Effective mass along ∇x from the ground state's density, in a hexagonal lattice with plane group p3m1

In the infinite continuum, H = −∇² + (∇²√ρ)/√ρ has ground state √ρ, where

ρ = 1 − 0.2 C₁ − 0.1 C₂ − 0.1 C₃
C₁ = cos x + cos y + cos(x − y)
C₂ = cos 2x + cos 2y + cos(2x − 2y)
C₃ = sin 2x − sin 2y − sin(2x − 2y)

The coordinates are the phases of the reciprocal basis vectors, in which ∇² = ∂x² + ∂x∂y + ∂y². For small k along ∇x the lowest band is φ|k|². Bound φ = m/m*, which is also a mean-field condensate's superfluid fraction at this density.

Bounds are rounded outwards (lower ones down, upper ones up). Percentages come from the printed numbers.

For periodic u, the state √ρ exp(iκ(x + u)) has energy κ²J, where J = ⟨ρ|∇(x + u)|²⟩ is a mean over the cell. The best u is exact to order κ², so φ = min J. Subdividing the cell proves 0.09 ≤ ρ ≤ 1.71, so φ ≥ 0.09. By Cauchy–Schwarz, any conserved current also gives a lower bound. A uniform one gives φ ≥ 1/⟨1/ρ⟩ ≥ 0.82. At fixed x, ρ averages to 1 − 0.2 cos x − 0.1 cos 2x − 0.1 sin 2x, so the best u(x) gives the harmonic mean of that, φ ≤ 0.966.

Any u has a residual r = ∇·ρ∇(x + u), and correcting it would lower J by exactly ⟨r (−∇·ρ∇)⁻¹ r⟩. Replacing ρ there by its extremes puts the minimum between J − R/0.09 and J − R/1.71, where R = ⟨r (−∇²)⁻¹ r⟩. These 24 waves are needed, with −∇²f = tf:

wave | t | mean square
f₁ = sin x | 1 | 1/2
f₂ = sin y + sin(x − y) | 1 | 1
f₃ = cos 2x | 4 | 1/2
f₄ = sin 2x | 4 | 1/2
f₅ = cos 2y + cos(2x − 2y) | 4 | 1
f₆ = sin 2y + sin(2x − 2y) | 4 | 1
f₇ = cos x | 1 | 1/2
f₈ = cos y + cos(x − y) | 1 | 1
f₉ = cos(2x − y) + cos(x + y) | 3 | 1
f₁₀ = sin(2x − y) + sin(x + y) | 3 | 1
f₁₁ = cos(3x − y) + cos(2x + y) | 7 | 1
f₁₂ = sin(3x − y) + sin(2x + y) | 7 | 1
f₁₃ = cos(3x − 2y) + cos(x + 2y) | 7 | 1
f₁₄ = sin(3x − 2y) + sin(x + 2y) | 7 | 1
f₁₅ = cos(2x − 3y) + cos(x − 3y) | 7 | 1
f₁₆ = sin(2x − 3y) − sin(x − 3y) | 7 | 1
f₁₇ = cos 3x | 9 | 1/2
f₁₈ = sin 3x | 9 | 1/2
f₁₉ = cos 3y + cos(3x − 3y) | 9 | 1
f₂₀ = sin 3y + sin(3x − 3y) | 9 | 1
f₂₁ = cos(4x − 2y) + cos(2x + 2y) | 12 | 1
f₂₂ = sin(4x − 2y) + sin(2x + 2y) | 12 | 1
f₂₃ = cos 4x | 16 | 1/2
f₂₄ = sin 4x | 16 | 1/2

∇x·∇C₁ = −f₁ − 0.5 f₂, ∇x·∇C₂ = −2 f₄ − f₆ and ∇x·∇C₃ = 2 f₃ − f₅. So u = 0 has r = 0.2 f₁ + 0.1 f₂ − 0.2 f₃ + 0.2 f₄ + 0.1 f₅ + 0.1 f₆ and R = 0.2²×(1/2)/1 + 0.1²×1/1 + 0.2²×(1/2)/4 + 0.2²×(1/2)/4 + 0.1²×1/4 + 0.1²×1/4 ≈ 0.04500, giving 0.500 ≤ φ ≤ 0.974, which gains nothing from below. Next vary u in f₁, f₂, f₃ and f₄.

−∇·(C₁∇f₁) = (1/4) f₂ + f₄ + (3/4) f₁₀
−∇·(C₂∇f₁) = (1/2) f₁ + f₁₄ + (3/2) f₁₈
−∇·(C₃∇f₁) = −(1/2) f₇ + f₁₃ − (3/2) f₁₇
−∇·(C₁∇f₂) = (1/2) f₁ − (1/4) f₂ + f₆ + (3/4) f₁₀
−∇·(C₂∇f₂) = (1/2) f₂ + f₁₂ − f₁₆ + (3/2) f₂₀
−∇·(C₃∇f₂) = (1/2) f₈ − f₁₁ − f₁₅ + (3/2) f₁₉
−∇·(C₁∇f₃) = f₇ + (3/2) f₉ + (5/2) f₁₁ + 3 f₁₇
−∇·(C₂∇f₃) = f₅ + 3 f₂₁ + 4 f₂₃
−∇·(C₃∇f₃) = f₆ − 3 f₂₂ + 4 f₂₄
−∇·(C₁∇f₄) = f₁ + (3/2) f₁₀ + (5/2) f₁₂ + 3 f₁₈
−∇·(C₂∇f₄) = f₆ + 3 f₂₂ + 4 f₂₄
−∇·(C₃∇f₄) = −f₅ + 3 f₂₁ − 4 f₂₃

With coefficients c₁, c₂, c₃ and c₄, J = 1 − 0.2 c₁ − 0.2 c₂ + 0.2 c₃ − 0.2 c₄ + 0.475 c₁² − 0.1 c₁c₂ − 0.2 c₁c₄ + c₂² + 2 c₃² + 2 c₄². Near its minimum, u = 0.24 f₁ + 0.11 f₂ − 0.05 f₃ + 0.06 f₄ has J ≈ 0.9541 and
r = −0.005 f₁ + 0.002 f₂ + 0.008 f₄ + 0.089 f₅ + 0.123 f₆ − 0.022 f₇ + 0.0055 f₈ − 0.015 f₉ + 0.0705 f₁₀ − 0.036 f₁₁ + 0.041 f₁₂ + 0.024 f₁₃ + 0.024 f₁₄ − 0.011 f₁₅ − 0.011 f₁₆ − 0.066 f₁₇ + 0.072 f₁₈ + 0.0165 f₁₉ + 0.0165 f₂₀ + 0.003 f₂₁ + 0.033 f₂₂ − 0.044 f₂₃ + 0.004 f₂₄.
Then R ≈ 0.00916 (its largest parts being 41% from f₆, 22% from f₅ and 18% from f₁₀), so 0.852 ≤ φ ≤ 0.949. The best u has the symmetry of ∇x·∇ρ, and all such waves up to a cutoff give:

symmetrized waves in u | J ≤ | φ ≥ | φ ≤ | width/(1 − φ) | time
11 with t ≤ 4 | 0.946 | 0.916 | 0.944 | 47% | 5 ms
30 with t ≤ 13 | 0.9418 | 0.9365 | 0.9415 | 8.5% | 1 ms
69 with t ≤ 36 | 0.94096 | 0.94051 | 0.94093 | 0.71% | 2 ms
155 with t ≤ 79 | 0.940866 | 0.940847 | 0.940865 | 0.030% | 7 ms
343 with t ≤ 181 | 0.94086192 | 0.94086167 | 0.94086191 | 0.00041% | 14 ms

So 1.06285522 ≤ m*/m ≤ 1.06285550. Second order in ρ − 1 gives 1 − 0.04500, which is provably too high, by about 24% of 1 − φ.

Changing the modulation gives:

ρ | second order | certified φ
1 − 0.1 C₁ − 0.05 C₂ − 0.05 C₃ | 0.9888 | [0.9877, 0.9878]
1 + 0.1 C₁ + 0.05 C₂ + 0.05 C₃ | 0.9888 | [0.9892, 0.9893]
1 − 0.1 C₂ − 0.1 C₃ | 0.9850 | [0.9851, 0.9852]
1 − 0.2 C₁ − 0.1 C₃ | 0.9625 | [0.9583, 0.9584]
1 − 0.2 C₁ − 0.1 C₂ | 0.9625 | [0.9493, 0.9494]